Eight bosons on Haldane's sphere at 2l = 14 with gate-screened repulsion

N = 8 bosons share the 15 orbitals of one Landau level on a sphere, a finite shell with l = 7. That is the value 2l = 2 N − 2 of Laughlin's ν = 1/2 state. With n_m the number of pairs of angular momentum 2l − m (m even), and Haldane's pseudopotentials V_m as coefficients,
H = 0.5545 n₀ + 0.0798 n₂ + 0.0375 n₄ + 0.0243 n₆ + 0.0185 n₈ + 0.0155 n₁₀ + 0.014 n₁₂ + 0.0135 n₁₄.
These are the rounded values for 1/r − 1/√(r² + 4) (in units of e²/εℓ) in the n = 0 Landau level, with r the chord in magnetic lengths ℓ and radius √7. There is no neutralizing background. Bound the ground-state energy E.

Bounds are rounded outwards (lower ones down, upper ones up), and the certificate's constant down. Gaps come from the printed numbers.

The 8 numbers n_m ≥ 0 sum to 28. Spread evenly over the pair states they give 4.606, the mean energy of all 319,770 states. The occupations 100030000030001 of the L_z orbitals give E ≤ 2.751. An unrestricted condensate (0.1 s) gives E ≤ 3.415. The best vector in 8,512 occupation states (0.2 s) gives E ≤ 1.237. Gaps to the best upper bound are given as shares of the 3.369 gained below that mean.

Minimizing ⟨H⟩ over mean n_m, under conditions that every state obeys, bounds E from below. The rank-k density multipole has the square G_k = 8 + 2 Σ R_k(m) n_m ≥ 0, where the 6j symbol in R_k(m) = 15(−1)^m{7 7 14−m; 7 7 k} makes it a polynomial in x = (14 − m)(15 − m)/112 − 1: R₁ = x, R₂ = (336 x² + 3 x − 112)/221.
With G₁ alone, the minimum 0.913 has n₄ = 336/19 and n₆ = 196/19, where R₁ ≈ −0.018, −0.357 and G₁ = 0. Dually, with rounded multipliers, every V_m ≥ 0.0381 + 0.0389 R₁, and Σ R_k n_m ≥ −4, so E ≥ 28·0.0381 − 4·0.0389 ≥ 0.911.
With G₁ and G₂ alone, the minimum 1.143 has n₂ ≈ 5.54, n₄ ≈ 16.59 and n₁₄ ≈ 5.88, where R₂ ≈ −0.267, −0.507, 1.000 and G₁ = G₂ = 0. Dually, again with rounded multipliers, every V_m ≥ 0.0577 + 0.0813 R₁ + 0.0371 R₂, so E ≥ 28·0.0577 − 4·0.1184 ≥ 1.142.
With G₁, …, G₃ alone, the minimum 1.199 has n₂ ≈ 8.04, n₄ ≈ 11.04, n₈ ≈ 1.84 and n₁₀ ≈ 7.08, where R₃ ≈ −0.461, 0.004, 0.345, −0.137 and G₁ = G₂ = G₃ = 0.
Each row gives the bound, and the multipole that its minimum violates most, both from unrounded n_m.
conditions | E ≥ | gap | worst multipole | time
G_k, k ≤ 1 | 0.913 | 9.6% | G₂ = −16 | <1 ms
G_k, k ≤ 2 | 1.143 | 2.8% | G₃ = −8.7 | <1 ms
G_k, k ≤ 3 | 1.199 | 1.1% | all ≥ 0 | <1 ms
Onsager's choice, subtracting the potential's own multipole expansion, gives 0.212 (gap 30%).

A rounded certificate for the full linear program subtracts
0.0452 G₁ + 0.0261 G₂ + 0.0079 G₃
from H, leaving the constant −0.63360 and pair energies ≥ 0.06541. So E ≥ 28·0.06541 − 0.63360 ≥ 1.197. The best trial state's excess of 0.040 over that sits, by unrounded values, in G₃ (47%), G₂ (30%), n₆ (13%) and n₁₂ (4%), with the other 6% in smaller terms. The unrounded certificate, which isn't printed, proves the stronger 1.199.

In all, 1.199 ≤ E ≤ 1.237, with the lower bound from the unrounded certificate.

The mean n_m at each optimum, and the structure factor from all the unrounded n_m (uncertified):
m | x | spread evenly | linear program | best trial
0 | 0.88 | 6.77 | 0 | 0.0005
2 | 0.39 | 5.83 | 8.04 | 9.86
4 | −0.02 | 4.90 | 11.04 | 5.36
6 | −0.36 | 3.97 | 0 | 4.77
8 | −0.63 | 3.03 | 1.84 | 3.72
10 | −0.82 | 2.10 | 7.08 | 2.60
12 | −0.95 | 1.17 | 0 | 1.41
14 | −1.00 | 0.23 | 0 | 0.28
G_k/8 for k = 1, …, 12, linear program: 0, 0, 0, 1.18, 2.37, 0.21, 1.53, 2.09, 1.80, 2.33, 0.90, 0.95.
Best trial: 0.00, 0.06, 0.29, 0.81, 1.42, 1.74, 1.76, 1.64, 1.54, 1.51, 1.51, 1.53.

Adding ⟨H⟩ ≤ 1.237 and extremizing each quantity proves that every ground state has ⟨n₀⟩ ≤ 0.11, 7.58 ≤ ⟨n₂⟩ ≤ 10.34, ⟨G₇⟩ ≤ 21.74 and G₁ ≤ 0.828. As L(L + 1) = 56 G₁, its angular momentum is L ≤ 6, out of a possible 56.